Heat-bath dynamics of the paths of a 3-state Markov chain

A doubly infinite sequence of the letters a, b, c is a stationary Markov chain, whose transition matrix is [[4,2,0], [3,2,1], [1,2,3]]/6. At rate 1 each site is redrawn given all the others. Bound the generator's gap Δ in equilibrium.

All bounds are rounded outwards (lower ones down, upper ones up). The percentage width comes from the printed bounds, as does the percentage after “at least”, which is rounded down.

Minus the generator is H = Σhᵢ, with projectors hᵢ = 1 − (conditional average over site i). In each context, with a dot for that site, the odds of a:b:c are
8:3:0 in a·a
2:1:0 in a·b
12:6:1 in b·a
3:2:1 in b·b
0:2:3 in b·c
4:6:3 in c·a
1:2:3 in c·b
0:2:9 in c·c
Elsewhere its value is forced.
The moves connect all fillings of 2 or more sites, so only constants are invariant.

Path coupling gives Δ ≥ κ if a one-site difference between two copies always heals faster, by κ, than it spreads. The same update rule extends to forbidden configurations, so the copies may pass through those. The difference heals at rate 1, and spreads at the total variation by which it shifts a neighbour's law. When the site beyond is a, b, c, that is:
difference | left | right | worst total
a/b | 2/33, 5/38, 7/26 | 20/209, 1/6, 3/5 | 113/130
a/c | 8/11, 12/19, 84/143 | 60/143, 1/2, 9/11 | 17/11
b/c | 2/3, 1/2, 7/22 | 80/247, 1/3, 12/55 | 1
So κ = 1 − 17/11 = −6/11, which fails.

On 2 free sites (in parentheses) between fixed ones, the slowest blocks of H are
a(ab,bb,bc)c: [[5,−5,0], [−10,19,−9], [0,−6,6]]/15, characteristic polynomial x(5x² − 10x + 3), eigenvalues 0, (5 − √10)/5, (5 + √10)/5
b(aa,ab,ba,bb,bc,ca,cb,cc)b: [[400,−190,−180,0,0,−30,0,0], [−380,665,0,−190,0,0,−95,0], [−360,0,675,−190,−95,−30,0,0], [0,−285,−285,760,−95,0,−95,0], [0,0,−285,−190,817,0,0,−342], [−360,0,−180,0,0,1015,−190,−285], [0,−285,0,−190,0,−95,855,−285], [0,0,0,0,−228,−95,−190,513]]/570, characteristic polynomial x(x − 1)²(x − 2)³(285x² − 570x + 203), eigenvalues 0, 0.464, 1 (×2), 1.54, 2 (×3)
b(ab,bb,bc,cb,cc)c: [[165,−110,0,−55,0], [−165,418,−198,−55,0], [0,−132,330,0,−198], [−165,−110,0,545,−270], [0,0,−132,−60,192]]/330, characteristic polynomial x(x − 1)(x − 2)(550x² − 1100x + 333), eigenvalues 0, 0.372, 1, 1.63, 2

A short certificate, checked exactly, is M = 0.43{h₁,h₂} + 0.57{h₂,h₃} + {h₁,h₃} + ΣᵢΣ_P aᵢ(P) Pᵢ ≥ 0, where h = ΣP, with one projector P for each context:
context | a₁, a₂, a₃ | 1 − Σa
a·a | 0.2, 0.5, 0.22 | 0.08
a·b | 0.2, 0.6, 0.12 | 0.08
b·a | 0.2, 0.47, 0.25 | 0.08
b·b | 0.29, 0.38, 0.25 | 0.08
b·c | 0.05, 0.4, 0.47 | 0.08
c·a | 0.3, 0.53, 0.09 | 0.08
c·b | 0.15, 0.45, 0.32 | 0.08
c·c | 0.05, 0.6, 0.27 | 0.08
The anticommutators have total weight 1 at each distance up to 2, as in H², and farther terms commute and have products ≥ 0. So the translates of M add up to at most H² − 0.08H, and Δ ≥ 0.08.

The transfer matrix on a, b, c is [[4,2,0], [3,2,1], [1,2,3]]/6. From x(2x − 1)(x − 1) = 0 its top eigenvalue is 1, with left vector (5, 3, 1) and right (1, 1, 1). So P(aa) = 10/27, P(ab) = 5/27, P(ba) = 1/6, P(bb) = 1/9, P(bc) = 1/18, P(ca) = 1/54, P(cb) = 1/27, P(cc) = 1/18.

Upper bounds. A test function Σₓe^(ikx)uₓ gives Δ ≤ f/S, its Dirichlet form over its variance, per site. Below, [w] is 1 where the string w occurs and 0 elsewhere. For u = [c] at k = 0, f sums probability × rate × |change|² over one direction of each move that contributes: (c→b)b 1/27 × 1/3 × 1; b(c→a)a 1/108 × 12/19 × 1; b(c→a)b 1/54 × 1/2 × 1; b(c→b)a 1/108 × 6/19 × 1; b(c→b)c 1/36 × 2/5 × 1; c(c→a)a 1/108 × 4/13 × 1; c(c→a)b 1/54 × 1/6 × 1; c(c→b)a 1/108 × 6/13 × 1; c(c→b)c 1/36 × 2/11 × 1. S is the Fourier sum of the covariances at all distances. The best few distinct bounds from each length of string, with k the best multiple of π/2 or π/3 for each u:
u | mean | covariance at distance 0, 1, … | k | S | f | Δ ≤
[a] | 5/9 | 20/81, 5/81, 5/162 | 0 | 40/81 | 1556/8151 | 0.387
[c] | 1/9 | 8/81, 7/162, 7/324 | 0 | 22/81 | 0.0567 | 0.209
[a] − [b] | 2/9 | 68/81, 13/162, 13/324 | 0 | 94/81 | 0.736 | 0.635
[a] − [c] | 4/9 | 38/81, 17/81, 17/162 | 0 | 106/81 | 0.290 | 0.222
[bc] | 1/18 | 17/324, −1/324, 0 | 0 | 5/108 | 0.02925 | 0.632
[cc] | 1/18 | 17/324, 2/81, 7/648 | 0 | 47/324 | 0.0477 | 0.329
[bcc] | 1/36 | 35/1296, −1/1296, −1/1296 | 0 | 31/1296 | 0.01627 | 0.681
[ccc] | 1/36 | 35/1296, 17/1296, 1/162 | 0 | 11/144 | 0.0365 | 0.478
Optimizing u on 2, 3, 4, 5, 6 sites (5, 13, 34, 89, 233 parameters, 0.4 s) gives Δ ≤ 0.179, 0.171, 0.169, 0.169, 0.168 at k = 0.

Lower bounds. Let εₘ be the least nonzero level of m consecutive terms with the worst fixed boundary. Terms more than 1 apart commute, so their products are ≥ 0, and ‖h‖ ≤ 1. Squaring the block and adding its translates, as Knabe did, then gives Δ ≥ (mεₘ − 1)/(m − 1). Gosset and Mozgunov's weights j(m + 1 − j) on the terms give (28/27)(ε₆ − 3/28) at m = 6. More flexibly, a semidefinite program makes Σᵢⱼhᵢhⱼ/(m − |i − j|) − γΣhᵢ/m + Y⊗1 − 1⊗Y ≥ 0 on the block, where Y acts on the excited states of m − 1 terms, within each class of strings that they connect. Over all translates Y cancels and only distant products are missing, so H² ≥ γH and Δ ≥ γ.
m | largest matrix | εₘ ≥ | that boundary | Knabe | Gosset–Mozgunov | unknowns in Y | γ | seconds
2 | 8 | 0.3675 | a…c | none | none | 16 | 0.0202 | 0.05
3 | 21 | 0.2538 | b…c | none | none | 155 | 0.116 | 0.1
4 | 55 | 0.2082 | b…c | none | 0.00976 | 1180 | 0.140 | 1
5 | 144 | 0.1868 | b…c | none | 0.0480 | 8394 | 0.155 | 98
6 | 377 | 0.1749 | c…c | 0.00988 | 0.0702 | – | not run | 0.4

What mattered at m = 4. Each version of that inequality is limited by a worst block state (uncertified), whose products at distance 0, 1, … add up to about the best γ, in units of its energy. With Y = 0 it has 14, 35, 36, 15% of its energy on successive terms, whereas Y forces equal shares.
version | % of its energy in the leading contexts | products by distance | γ
Y = 0 | b·b: 31, b·c: 26, c·c: 13, c·b: 11, the rest: 19 | 1.000, −1.065, 0.015, 0.0004 | none
no products beyond distance 1 | b·b: 26, c·b: 25, c·a: 12, b·c: 12, the rest: 25 | 1.0000, −0.9264 | 0.0736
full | b·b: 24, c·b: 21, b·c: 14, c·a: 14, the rest: 27 | 1.000, −0.889, 0.023, 0.007 | 0.140

So 0.155 ≤ Δ ≤ 0.168, a width of 7.7% of the upper bound. The level ε₆ exceeds Δ by at least 4.1%.